Ground state of a quantum graph with three independent loops and six Dirichlet ends

The wires are AB, AF, AG, BC, BD, BE, CF, DG, EF, GH, CO, DO, EO, GO, HO, HO of length 1. On each, the Hamiltonian is −d²/dx². At an end marked O, ψ = 0. At the vertices A to H, ψ is continuous and its outgoing slopes add up to zero. Bound the lowest level λ₁.

Bounds are rounded outwards (lower ones down, upper ones up), and the tabulated energies are rounded up. Gaps come from the printed bounds.

The total length is 16, and every point has two routes to O that share no wire, so rearrangement onto an interval gives λ₁ ≥ π²/256 ≥ 0.0385.

The torsion function w solves −w″ = 1. Its vertex values, named after the vertices, obey Σ(own − neighbour's)/ℓ = Σℓ/2, summed over a vertex's wires, of lengths ℓ:

6A − 2B − 2F − 2G = 3
−A + 4B − C − D − E = 2
−2B + 6C − 2F = 3
−2B + 6D − 2G = 3
−2B + 6E − 2F = 3
−2A − 2C − 2E + 6F = 3
−A − D + 4G − H = 2
−2G + 6H = 3

So (A, B, C, D, E, F, G, H) = (2225, 2109, 1748, 1487, 1748, 2214, 1431, 784)/614.

wire | ℓ | w, with x from the first end | maximum | ∫w | ∫w²
AB | 1 | 2225/614 + 191x/614 − x²/2 | 3.672 at x = 191/614 | 3.6126 | 13.056
AF | 1 | 2225/614 + 148x/307 − x²/2 | 3.740 at x = 148/307 | 3.6982 | 13.678
AG | 1 | 2225/614 − 487x/614 − x²/2 | 3.624 at A | 3.0605 | 9.508
BC | 1 | 2109/614 − 27x/307 − x²/2 | 3.435 at B | 3.2242 | 10.426
BD | 1 | 2109/614 − 315x/614 − x²/2 | 3.435 at B | 3.0117 | 9.157
BE | 1 | 2109/614 − 27x/307 − x²/2 | 3.435 at B | 3.2242 | 10.426
CF | 1 | 874/307 + 773x/614 − x²/2 | 3.606 at F | 3.3097 | 11.004
DG | 1 | 1487/614 + 251x/614 − x²/2 | 2.505 at x = 251/614 | 2.4596 | 6.051
EF | 1 | 874/307 + 773x/614 − x²/2 | 3.606 at F | 3.3097 | 11.004
GH | 1 | 1431/614 − 170x/307 − x²/2 | 2.331 at G | 1.8871 | 3.655
CO | 1 | 874/307 − 1441x/614 − x²/2 | 2.847 at C | 1.5068 | 2.947
DO | 1 | 1487/614 − 590x/307 − x²/2 | 2.422 at D | 1.2942 | 2.165
EO | 1 | 874/307 − 1441x/614 − x²/2 | 2.847 at E | 1.5068 | 2.947
GO | 1 | 1431/614 − 562x/307 − x²/2 | 2.331 at G | 1.2486 | 2.013
HO | 1 | 392/307 − 477x/614 − x²/2 | 1.277 at H | 0.7218 | 0.658
HO | 1 | 392/307 − 477x/614 − x²/2 | 1.277 at H | 0.7218 | 0.658

For a positive function, the least value of −w″/w is a lower bound (Barta), so λ₁ ≥ 1/max w ≥ 0.2673. As a trial state, w gives λ₁ ≤ ∫w/∫w² ≈ 37.798/109.35, at most 0.3457.

Grounding one more vertex (ψ = 0 there) gives a lowest level of at most λ₂. The new torsion function peaks at 1.718 for A, 1.772 for B, 2.409 for C, 2.927 for D, 2.409 for E, 1.932 for F, 36/13 for G and 3.540 for H. With A grounded it has B = 948/583, C = 906/583, D = 74/53, E = 906/583, F = 1791/1166, G = 1239/1166, H = 498/583 and peaks on BC and on BE, so Barta gives λ₂ ≥ 0.582.

With more digits, the energy of w is 37.7975/109.352 ≈ 0.34565, and its variance is 16/109.352 − 0.34565² ≈ 0.02684. Temple's bound is 0.34565 − 0.02684/(0.582 − 0.34565), so λ₁ ≥ 0.2320, no better than Barta's 0.2673. Each further step solves −v″ = w and replaces w by v. The table gives its energy and variance, and Temple's bound both with λ₂ ≥ 0.582 and with λ₂ ≥ 1.25, which an exact count of levels proves.

step | upper | variance | lower, with 0.582 | with 1.25 | smaller gap/upper | time so far
1 | 0.34565 | 0.02684 | 0.2320 | 0.3159 | 8.6% | <1 ms
2 | 0.336983 | 0.00046 | 0.33510 | 0.33647 | 0.15% | 2 ms
3 | 0.3365993 | 2.53×10⁻⁵ | 0.336496 | 0.336571 | 0.0084% | 4 ms
4 | 0.3365751 | 1.68×10⁻⁶ | 0.3365682 | 0.3365732 | 0.00056% | 6 ms